Two-mode Rabi model with a Stark term and a Kerr term: which of two sectors lies lower

A doublet (σz = ±1, σ₊ = σ₋† = |↑⟩⟨↓|) couples to untruncated oscillators a and b. In units of a's quantum,
H = a†a + 0.5b†b + 0.1σz + 0.5σz a†a + 0.02a†²a² + 0.1(ab + a†b†)(σ₊ + σ₋).
E₁ is the lowest energy among the states that H connects to |0,0,↓⟩ (no quanta in a, none in b), and E₂ the same for |0,0,↑⟩. Enclose E₂ − E₁.

Bounds, which may include a small safety margin, are rounded outwards (lower ones down, upper ones up), and pivots are rounded down. Gaps come from the printed numbers.

First sector. abσ₊ annihilates |0,0,↓⟩, and a†b†σ₊ and a†b†σ₋ alternately generate |0,0,↓⟩, |1,1,↑⟩, |2,2,↓⟩, |3,3,↑⟩, |4,4,↓⟩, …. In this chain d(n) = ⟨n|H|n⟩ and β(n) = ⟨n−1|H|n⟩², counting sites from 0.
|2j,2j,↓⟩: d(2j) = 2j + 0.5(2j) − 0.1 − 0.5(2j) + 0.02(2j)(2j−1) = 0.08j² + 1.96j − 0.1, β(2j) = 0.01(2j)².
|2j+1,2j+1,↑⟩: d(2j+1) = (2j+1) + 0.5(2j+1) + 0.1 + 0.5(2j+1) + 0.02(2j+1)(2j) = 0.08j² + 4.04j + 2.1, β(2j+1) = 0.01(2j+1)².
Thus d = −0.1, 2.1, 1.94, 6.22, 4.14, 10.5, 6.5, 14.94, … and β = 0, 0.01, 0.04, 0.09, 0.16, 0.25, 0.36, 0.49, ….

Second sector. abσ₋ annihilates |0,0,↑⟩, and a†b†σ₋ and a†b†σ₊ alternately generate |0,0,↑⟩, |1,1,↓⟩, |2,2,↑⟩, |3,3,↓⟩, |4,4,↑⟩, ….
|2j,2j,↑⟩: d(2j) = 2j + 0.5(2j) + 0.1 + 0.5(2j) + 0.02(2j)(2j−1) = 0.08j² + 3.96j + 0.1, β(2j) = 0.01(2j)².
|2j+1,2j+1,↓⟩: d(2j+1) = (2j+1) + 0.5(2j+1) − 0.1 − 0.5(2j+1) + 0.02(2j+1)(2j) = 0.08j² + 2.04j + 0.9, β(2j+1) = 0.01(2j+1)².
Thus d = 0.1, 0.9, 4.14, 3.02, 8.34, 5.3, 12.7, 7.74, … and β = 0, 0.01, 0.04, 0.09, 0.16, 0.25, 0.36, 0.49, ….

In the first sector, ψ = (20, −1) has Σψ² = 401 and Σdψ² = −40 + 2.1 = −37.9, and the links subtract 2(20√0.01) ≥ 4, so ⟨H⟩ ≤ (−37.9 − 4)/401 ≤ −0.104. For any weight q > 0, a link can lower the energy by at most qψ(n)² + (β/q)ψ(n−1)², by a completed square. So H ≥ diag R, with R(n) = d(n) − q(n) − β(n+1)/q(n+1) and q(0) = 0. In the second sector, q(2j) = 1.6(2j) and q(2j+1) = 0.625(2j+1) give
R(2j) = 0.08j² + 3.96j + 0.1 − 1.6(2j) − 0.016(2j+1) = 0.08j² + 0.728j + 0.084,
R(2j+1) = 0.08j² + 2.04j + 0.9 − 0.625(2j+1) − 0.00625(2j+2) = 0.08j² + 0.7775j + 0.2625.
Beyond site 3, R(n) ≥ R(4) = 1.86 ≥ x = 0.086, so there the pivots of H − x, eliminated inwards by p(n) = d(n) − x − β(n+1)/p(n+1), are at least q(n). From q(4) = 6.4, rounding down:
p(3): 2.934 − 0.16/6.4 → 2.909
p(2): 4.054 − 0.09/2.909 → 4.023
p(1): 0.814 − 0.04/4.023 → 0.804
p(0): 0.014 − 0.01/0.804 → 0.001
All are positive, so E₂ ≥ 0.086 > −0.104 ≥ E₁.

Conversely, for E₂, ψ = (10, −1) has Σψ² = 101 and Σdψ² = 10 + 0.9 = 10.9, and the links subtract 2(10√0.01) ≥ 2, so ⟨H⟩ ≤ (10.9 − 2)/101 ≤ 0.089. For E₁, q(2j) = 2j and q(2j+1) = 2(2j+1) give
R(2j) = 0.08j² + 1.96j − 0.1 − 2j − 0.005(2j+1) = 0.08j² − 0.05j − 0.105,
R(2j+1) = 0.08j² + 4.04j + 2.1 − 2(2j+1) − 0.01(2j+2) = 0.08j² + 0.02j + 0.08.
Beyond site 3, R(n) ≥ R(4) = 0.115 ≥ x = −0.106, and from q(4) = 4:
p(3): 6.326 − 0.16/4 → 6.286
p(2): 2.046 − 0.09/6.286 → 2.031
p(1): 2.206 − 0.04/2.031 → 2.186
p(0): 0.006 − 0.01/2.186 → 0.001
Hence 0.19 ≤ E₂ − E₁ ≤ 0.089 + 0.106 = 0.195.

With more digits, and the two gaps' sum relative to the splitting of about 0.192:
last site kept | E₁ | E₂ | both gaps/splitting | decided | time
1 | [−0.104578, −0.104536] | [0.08749, 0.08769] | 0.0013 | yes | 9 ms
2 | [−0.10457694, −0.10457663] | [0.0875385, 0.0875404] | 1.2e-5 | yes | 7 ms
3 | [−0.1045769210, −0.1045769190] | [0.087539163, 0.087539174] | 6.8e-8 | yes | 8 ms
So 0.192116082 ≤ E₂ − E₁ ≤ 0.192116095 from the last row, against 0.2 without the coupling. The last row's upper states have ⟨a†a⟩ ≈ 0.00213, ⟨b†b⟩ ≈ 0.00213 and ⟨σz⟩ ≈ −0.996, against ⟨a†a⟩ ≈ 0.0154, ⟨b†b⟩ ≈ 0.0154 and ⟨σz⟩ ≈ 0.969 (uncertified).

With the couplings scaled by λ:
λ | E₂ − E₁
0.25 | [0.199, 0.200]
0.5 | [0.198, 0.199]
0.75 | [0.195, 0.196]
1 | [0.192, 0.193]
1.25 | [0.187, 0.188]
1.5 | [0.182, 0.183]
2 | [0.169, 0.170]